Two-sided bounds on the four lowest ¹P° levels of S¹⁴⁺

Two electrons move in continuous space around a fixed nucleus of charge 16. In atomic units,
H = p₁²/2 + p₂²/2 − 16/r₁ − 16/r₂ + 1/r₁₂.
The ¹P° sector has L = 1, odd parity and symmetry in the positions of 1 and 2. Its continuum starts at E∞ = −128, the 1s energy of S¹⁵⁺. Enclose its lowest levels E₁ ≤ E₂ ≤ E₃ ≤ E₄, relative to the binding energies Bₖ = E∞ − Eₖ.

Bounds and the final ranges are rounded outwards (lower ends down, upper ends up). Gaps, shortfalls and percentages in the text come from the printed numbers, unless stated otherwise.

Dropping the repulsion. Removing the positive term 1/r₁₂ lowers every level and leaves the hydrogenic energies −128/n₁² − 128/n₂², of which those with both particles above 1s lie in the continuum. So E₁ ≥ −160.000 (1s2p), E₂ ≥ −142.223 (1s3p), E₃ ≥ −136.000 (1s4p), E₄ ≥ −133.120 (1s5p) and E₅ ≥ −131.556 (1s6p). These products are symmetrized. The radial functions begin 1s ∝ exp(−16r), 2p ∝ r exp(−8r), 3p ∝ r(1 − (8/3)r) exp(−(16/3)r), 4p ∝ r(1 − 4r + 3.2r²) exp(−4r) and 5p ∝ r(1 − 4.8r + 6.144r² − 2.18r³) exp(−3.2r).

Bazley's projection. Part of the repulsion can be put back: summed over the lowest j of these states, Cauchy–Schwarz gives 1/r₁₂ ≥ Σ |m⟩(D⁻¹)ₘₙ⟨n| with Dₘₙ = ⟨m|r₁₂|n⟩. For 1s2p, 1s3p, 1s4p and 1s5p,
D ≈ [0.319, −0.111, −0.0465, −0.0282; −0.111, 0.786, −0.234, −0.0957; −0.0465, −0.234, 1.44, −0.398; −0.0282, −0.0957, −0.398, 2.28],
D⁻¹ ≈ [3.37, 0.557, 0.228, 0.105; 0.557, 1.45, 0.286, 0.118; 0.228, 0.286, 0.791, 0.153; 0.105, 0.118, 0.153, 0.472],
whose diagonal keeps 81%, 80%, 78% and 73% of their mean repulsions 4.16, 1.81, 1.01 and 0.647. Adding such a matrix, unrounded, to the j energies and diagonalizing gives the bounds below, for some of the j tried. States left out keep their energies, and are named in brackets where they set a bound.
j | up to | E₁ ≥ | E₂ ≥ | E₃ ≥ | E₄ ≥ | E₅ ≥
1 | 1s2p | −156.868 | −142.223 (1s3p) | −136.000 (1s4p) | −133.120 (1s5p) | −131.556 (1s6p)
2 | 1s3p | −156.721 | −140.872 | −136.000 (1s4p) | −133.120 (1s5p) | −131.556 (1s6p)
4 | 1s5p | −156.656 | −140.771 | −135.203 | −132.638 | −131.556 (1s6p)
5 | 1s6p | −156.644 | −140.759 | −135.187 | −132.610 | −131.220
6 | 1s7p | −156.638 | −140.752 | −135.179 | −132.599 | −131.200
17 | 1s18p | −156.621 | −140.736 | −135.163 | −132.583 | −131.181

Temple and Lehmann. Take the bound on E₅, rounded down, as ρ = −131.19. No level lies between E₄ and ρ, so (H − E₄)(H + 131.19) ≥ 0. Any ψ with ⟨H⟩ < −131.19 and variance σ² then gives E₄ ≥ ⟨H⟩ − σ²/(−131.19 − ⟨H⟩). Temple's bound uses the fourth Rayleigh–Ritz function, and Lehmann's the function that maximizes the right-hand side, among
ψ = [w₂P(Ω) + w₁P(Ω − 2)] exp(−16r₁ − 3r₂) + w₂P(Ω − 2) exp(−18r₁ − 18r₂) + (1 ↔ 2),
where wⱼ = xⱼ + iyⱼ, and each P(n) is any polynomial of degree n in r₁, r₂, r₁₂ (absent for n < 0). For φ = w₂ exp(−16r₁ − 3r₂), with θᵢ the angle at particle i,
Hφ/φ ≈ −132.5 − 10/r₂ + 1/r₁₂,
[H, r₁₂]φ/φ ≈ −3/r₁₂ + 16 cos θ₁ + 3 cos θ₂ + w₁/(w₂r₁₂),
so a factor 1 + 0.5r₁₂ cancels φ's pole at r₁₂ = 0. The table gives the Ritz upper bound, that function's variance, the two lower bounds, and the gap from Lehmann to Ritz.
Ω | terms | Ritz | σ² | Temple | Lehmann | gap/B₄ | seconds
1 | 4 | 24.9 | 58700 | – | – | – | 0.02
2 | 12 | −77.6 | 13300 | – | – | – | 0.06
3 | 28 | −132.4939 | 0.0836 | −132.559 | −132.547 | 0.012 | 0.1
4 | 55 | −132.49406 | 0.0105 | −132.5022 | −132.4993 | 0.0012 | 0.3
5 | 96 | −132.494079 | 0.00102 | −132.49487 | −132.49451 | 9.6e-5 | 0.7
6 | 154 | −132.494080 | 1.10e-4 | −132.494165 | −132.494120 | 8.9e-6 | 2
7 | 232 | −132.4940800 | 2.38e-5 | −132.494099 | −132.4940885 | 1.9e-6 | 5
Up to Ω = 2 the Ritz value exceeds −131.19, so no lower bound is given. Interval arithmetic certifies −132.4940885 ≤ E₄ ≤ −132.4940800, and the upper bound gives the scale B₄ ≈ 4.494.

A certificate of 11 terms:
ψ = (1 − 4.5r₂ + 5.4r₂² − 1.8r₂³ + 0.0001r₁₂³) w₂ exp(−16r₁ − 3r₂) + (−0.0085r₂ + 0.0089r₁₂) w₁ exp(−16r₁ − 3r₂) + (−0.014 − 0.86r₂ − 0.095r₁ + 0.81r₁₂) w₂ exp(−18r₁ − 18r₂) + (1 ↔ 2)
has ⟨H⟩ ≈ −132.4940 and σ² ≈ 0.0736. Subtracting 0.0736/1.304 gives E₄ ≥ −132.551, which is 0.013 B₄ short of the upper bound. Refitting without each term in turn, with unrounded coefficients, multiplies the shortfall by 35, 38, 41, 44, 1.0, 1.1, 1.1, 1.0, 1.3, 1.0, 3.5.

Where the slack in E₄ is. By quadrature, each range of the larger distance holds these shares of the Ritz function's probability and variance:
max(r₁, r₂) | probability at Ω = 5 | σ² at Ω = 3 | σ² at Ω = 5
below 0.03 | < 0.1% | 0.6% | 1.8%
0.03 to 0.3 | 1.9% | 94.4% | 83.2%
0.3 to 2 | 20.1% | 4.7% | 14.0%
2 to 6 | 78.0% | 0.3% | 1.0%
above 6 | < 0.1% | < 0.1% | < 0.1%

Level 3. The lower bound on E₄, rounded down, now serves as ρ = −132.5, with
ψ = [w₂P(Ω) + w₁P(Ω − 2)] exp(−16r₁ − 3.8r₂) + w₂P(Ω − 2) exp(−18r₁ − 18r₂) + (1 ↔ 2). Its first term has Hφ/φ ≈ −135.22 − 8.4/r₂ + 1/r₁₂.
Ω | terms | Ritz | σ² | Temple | Lehmann | gap/B₃ | seconds
1 | 4 | −11.2 | 6340 | – | – | – | 0.02
2 | 12 | −135.014 | 0.750 | −135.32 | −135.25 | 0.034 | 0.05
3 | 28 | −135.019 | 0.134 | −135.073 | −135.061 | 0.0060 | 0.1
4 | 55 | −135.01923 | 0.0151 | −135.0253 | −135.0233 | 5.8e-4 | 0.3
5 | 96 | −135.019249 | 0.00140 | −135.01981 | −135.01957 | 4.6e-5 | 0.6
6 | 154 | −135.019250 | 1.44e-4 | −135.019308 | −135.019279 | 4.1e-6 | 3
7 | 232 | −135.0192502 | 3.66e-5 | −135.019265 | −135.0192568 | 9.4e-7 | 6
Up to Ω = 1 the Ritz value exceeds −132.5, so no lower bound is given. So −135.0192568 ≤ E₃ ≤ −135.0192502, and the upper bound gives the scale B₃ ≈ 7.019.

A certificate of 10 terms:
ψ = (1 − 3.63r₂ + 2.39r₂² − 0.117r₁r₂ + 0.117r₁r₁₂ + 0.299r₂³ + 0.0736r₁r₂² − 0.0743r₁r₁₂²) w₂ exp(−16r₁ − 3.8r₂) + (−0.615r₂ + 0.832r₁₂) w₂ exp(−18r₁ − 18r₂) + (1 ↔ 2)
has ⟨H⟩ ≈ −135.0180 and σ² ≈ 0.137. Subtracting 0.137/2.518 gives E₃ ≥ −135.073, which is 0.0077 B₃ short of the upper bound. Refitted without each term in turn, the shortfall grows by factors of 25, 17, 5.3, 1.1, 1.1, 1.5, 1.1, 1.1, 1.2, 3.5.

Uncertified moments of three trial functions for E₃, where a cusp is the mean logarithmic slope of ψ at contact:
function | Ritz, Ω = 2 | Lehmann, Ω = 2 | Ritz, Ω = 7
⟨r₁⟩ = ⟨r₂⟩ | 0.8005 | 0.8014 | 0.8148
⟨r₁₂⟩ | 1.510 | 1.512 | 1.539
⟨1/r₁₂⟩ | 0.9807 | 0.9779 | 0.9477
cusp in r₁ (Kato's value: −16) | −16.00 | −16.00 | −16.00

Level 2. The lower bound on E₃, rounded down, now serves as ρ = −135.02, with
ψ = [w₂P(Ω) + w₁P(Ω − 2)] exp(−16r₁ − 6.5r₂) + w₂P(Ω − 2) exp(−18r₁ − 18r₂) + (1 ↔ 2). Its first term has Hφ/φ ≈ −149.125 − 3/r₂ + 1/r₁₂.
Ω | terms | Ritz | σ² | Temple | Lehmann | gap/B₂ | seconds
1 | 4 | −138.1 | 79.3 | −164 | −157 | 1.5 | 0.02
2 | 12 | −140.34 | 10.6 | −142.4 | −140.72 | 0.030 | 0.07
3 | 28 | −140.464 | 0.942 | −140.64 | −140.488 | 0.0019 | 0.2
4 | 55 | −140.4691 | 0.0376 | −140.4761 | −140.4706 | 1.2e-4 | 0.4
5 | 96 | −140.46925 | 0.00191 | −140.46961 | −140.46938 | 1.0e-5 | 1
6 | 154 | −140.46925416 | 1.79e-4 | −140.469288 | −140.469270 | 1.3e-6 | 2
7 | 232 | −140.46925422 | 4.69e-5 | −140.4692629 | −140.4692581 | 3.1e-7 | 6
At Ω = 2, by the unrounded values, Lehmann gives up about 0.082 in ⟨H⟩ to cut σ² from 10.6 to 2.37. So −140.4692581 ≤ E₂ ≤ −140.46925422, and the upper bound gives the scale B₂ ≈ 12.47.

A certificate of 9 terms:
ψ = (1 − 1.54r₂ − 0.894r₁r₂ + 0.917r₁r₁₂ − 5.87r₂³ + 1.74r₁r₂² − 1.77r₁r₂r₁₂) w₂ exp(−16r₁ − 6.5r₂) + (−0.0739 + 0.604r₁₂) w₂ exp(−18r₁ − 18r₂) + (1 ↔ 2)
has ⟨H⟩ ≈ −140.4531 and σ² ≈ 0.393. Subtracting 0.393/5.4331 gives E₂ ≥ −140.526, which is 0.0046 B₂ short of the upper bound. Refitted without each term in turn, the shortfall grows by factors of 53, 12, 1.6, 1.6, 190, 1.4, 1.4, 1.5, 2.3.

What mattered for E₂. With the space at Ω = 5 restricted in one way at a time, the unrounded bounds lie this far from the unrounded Ritz value at Ω = 7, in units of B₂:
restriction | terms | Ritz above | Lehmann below
full space | 96 | 2.2e-7 | 9.8e-6
without exp(−18r₁ − 18r₂) | 76 | 3.6e-6 | 2.3e-4
no r₁₂ in P | 41 | 1.8e-4 | 0.011
even powers of r₁₂ in P | 60 | 4.2e-5 | 0.0083
P linear in r₁₂ | 68 | 5.6e-6 | 0.0013
P quadratic in r₁₂ | 84 | 5.0e-7 | 1.0e-4
only the factor w₂ | 76 | 2.3e-7 | 1.1e-5
exact cusps for each factor and exponential | 69 | 7.3e-7 | 2.7e-5

Level 1. The lower bound on E₂, rounded down, now serves as ρ = −140.5, with
ψ = [w₂P(Ω) + w₁P(Ω − 2)] exp(−16r₁ − 9.8r₂) + w₂P(Ω − 2) exp(−18r₁ − 18r₂) + (1 ↔ 2). Its first term has Hφ/φ ≈ −176.02 + 3.6/r₂ + 1/r₁₂.
Ω | terms | Ritz | σ² | Temple | Lehmann | gap/B₁ | seconds
0 | 1 | −153 | 177 | −168 | −168 | 0.54 | 0.01
1 | 4 | −155.82 | 19.4 | −157.1 | −156.34 | 0.019 | 0.01
2 | 12 | −155.9937 | 1.124 | −156.067 | −156.014 | 7.3e-4 | 0.05
3 | 28 | −155.99739 | 0.0863 | −156.0030 | −156.0001 | 9.7e-5 | 0.1
4 | 55 | −155.997468 | 0.0102 | −155.99813 | −155.99782 | 1.3e-5 | 0.4
5 | 96 | −155.997472 | 0.00148 | −155.997568 | −155.997522 | 1.8e-6 | 1
6 | 154 | −155.9974729 | 2.66e-4 | −155.997491 | −155.9974812 | 3.0e-7 | 2
So −155.9974812 ≤ E₁ ≤ −155.9974729, and the upper bound gives the scale B₁ ≈ 28.00.

A certificate of 8 terms:
ψ = (1 + 2.6r₂ − 1.3r₁r₂ + 1.9r₂r₁₂ + 1.4r₁r₁₂ − 0.89r₁₂² + 6.8r₂³) w₂ exp(−16r₁ − 9.8r₂) + (0.52r₁₂) w₂ exp(−18r₁ − 18r₂) + (1 ↔ 2)
has ⟨H⟩ ≈ −155.9882 and σ² ≈ 0.706. Subtracting 0.706/15.4882 gives E₁ ≥ −156.034, which is 0.0013 B₁ short of the upper bound. Refitted without each term in turn, the shortfall grows by factors of 130, 42, 2.0, 2.0, 2.3, 1.8, 3.7, 2.3.

Lehmann's bound on E₁ at Ω = 5, with other proved values of ρ, each rounded down, and its shortfall from the upper bound −155.9974729:
level that ρ bounds, and how | ρ | E₁ ≥ | shortfall/B₁
E₂, no repulsion | −142.3 | −155.997529 | 2.0e-6
E₂, Bazley, j = 17 | −140.8 | −155.997523 | 1.8e-6
E₂, as above | −140.5 | −155.997522 | 1.8e-6
Lehmann's method can also skip a level. Bazley gives E₃ ≥ −135.2, and if (H − E)(H + 135.2) is negative on a two-dimensional space, then two levels lie in between, so E₁ > E. At Ω = 5 that gives E₁ ≥ −155.997509, and cuts the shortfall from 1.8e-6 to 1.3e-6 B₁.
Taking E∞ for ρ, as if no level lay between, would return −135, which exceeds the upper bound and is false.

Larger spaces. Extra terms can go into a higher degree, or into tighter exponentials. With each ρ unchanged:
level | added to ψ | Ω | terms | Ritz | Lehmann | gap/Bₖ | seconds
E₁ | none | 9 | 460 | −155.99747301 | −155.99747327 | 9.3e-9 | 30
E₁ | w₂P(Ω − 3) exp(−54r₁ − 54r₂) | 9 | 544 | −155.997473013 | −155.997473025 | 4.3e-10 | 40
E₁ | w₂P(Ω − 3) exp(−54r₁ − 54r₂) + w₂P(Ω − 4) exp(−160r₁ − 160r₂) | 10 | 820 | −155.9974730135 | −155.9974730149 | 5.0e-11 | 100
E₂ | none | 9 | 460 | −140.46925423 | −140.46925473 | 4.0e-8 | 20
E₂ | w₂P(Ω − 3) exp(−54r₁ − 54r₂) | 9 | 544 | −140.469254234 | −140.469254256 | 1.8e-9 | 20
E₂ | w₂P(Ω − 3) exp(−54r₁ − 54r₂) + w₂P(Ω − 4) exp(−160r₁ − 160r₂) | 10 | 820 | −140.4692542340 | −140.4692542368 | 2.2e-10 | 70
E₃ | none | 9 | 460 | −135.01925023 | −135.01925110 | 1.2e-7 | 10
E₃ | w₂P(Ω − 3) exp(−54r₁ − 54r₂) | 9 | 544 | −135.019250230 | −135.019250273 | 6.1e-9 | 20
E₃ | w₂P(Ω − 3) exp(−54r₁ − 54r₂) + w₂P(Ω − 4) exp(−160r₁ − 160r₂) | 10 | 820 | −135.0192502307 | −135.0192502361 | 7.7e-10 | 60
E₄ | none | 9 | 460 | −132.4940800 | −132.4940812 | 2.7e-7 | 30
E₄ | w₂P(Ω − 3) exp(−54r₁ − 54r₂) | 9 | 544 | −132.494080098 | −132.494080157 | 1.3e-8 | 40
E₄ | w₂P(Ω − 3) exp(−54r₁ − 54r₂) + w₂P(Ω − 4) exp(−160r₁ − 160r₂) | 10 | 820 | −132.4940800981 | −132.4940801052 | 1.6e-9 | 100
Each level's first gap divided by its second is 22 for E₁, 22 for E₂, 20 for E₃ and 21 for E₄. The best bounds are −155.9974730149 ≤ E₁ ≤ −155.9974730135, −140.4692542368 ≤ E₂ ≤ −140.4692542340, −135.0192502361 ≤ E₃ ≤ −135.0192502307 and −132.4940801052 ≤ E₄ ≤ −132.4940800981.

Bazley's slack. At j = 17, with an eigenvector of about 0.999 1s2p − 0.037 1s3p − 0.012 1s4p − 0.0060 1s5p + …, the bound E₁ ≥ −156.621 falls short of the best upper bound by 0.022 B₁. By the unrounded bounds, adding the single state 2s2p recovers 0.11% of the shortfall, 2s3p 0.035%, 2p3s 0.0034%, 2p3d 0.96% and 3p3d 0.11%. Adding 3s3p recovers under 0.001%. These gains needn't add, and these states together recover 1.3%.

What follows. Far out, the outer electron feels −15/r, so B = 112.5/ν² defines an effective quantum number ν. One unit of energy is about 27.211 eV, and the approximate values come from the lower ends. The last 3 columns show how far each lower bound falls short of the best upper one, divided by that level's scale.
k | Bₖ | ≈ Bₖ in eV | ν | no repulsion | Bazley | Lehmann
1 | 27.9974730135 to 27.9974730149 | 762 | 2.0045 to 2.0046 | 0.14 | 0.022 | 5.0e-11
2 | 12.4692542340 to 12.4692542368 | 339 | 3.0036 to 3.0037 | 0.14 | 0.021 | 2.2e-10
3 | 7.0192502307 to 7.0192502361 | 191 | 4.0034 to 4.0035 | 0.14 | 0.020 | 7.7e-10
4 | 4.4940800981 to 4.4940801052 | 122 | 5.0032 to 5.0033 | 0.14 | 0.020 | 1.6e-9
A separate calculation by the same method puts the ¹S ground state between −246.1571264743 and −246.1571264742, so in this nonrelativistic model E₁ lies 90.1596534593 to 90.1596534608 above it, or about 2453 eV.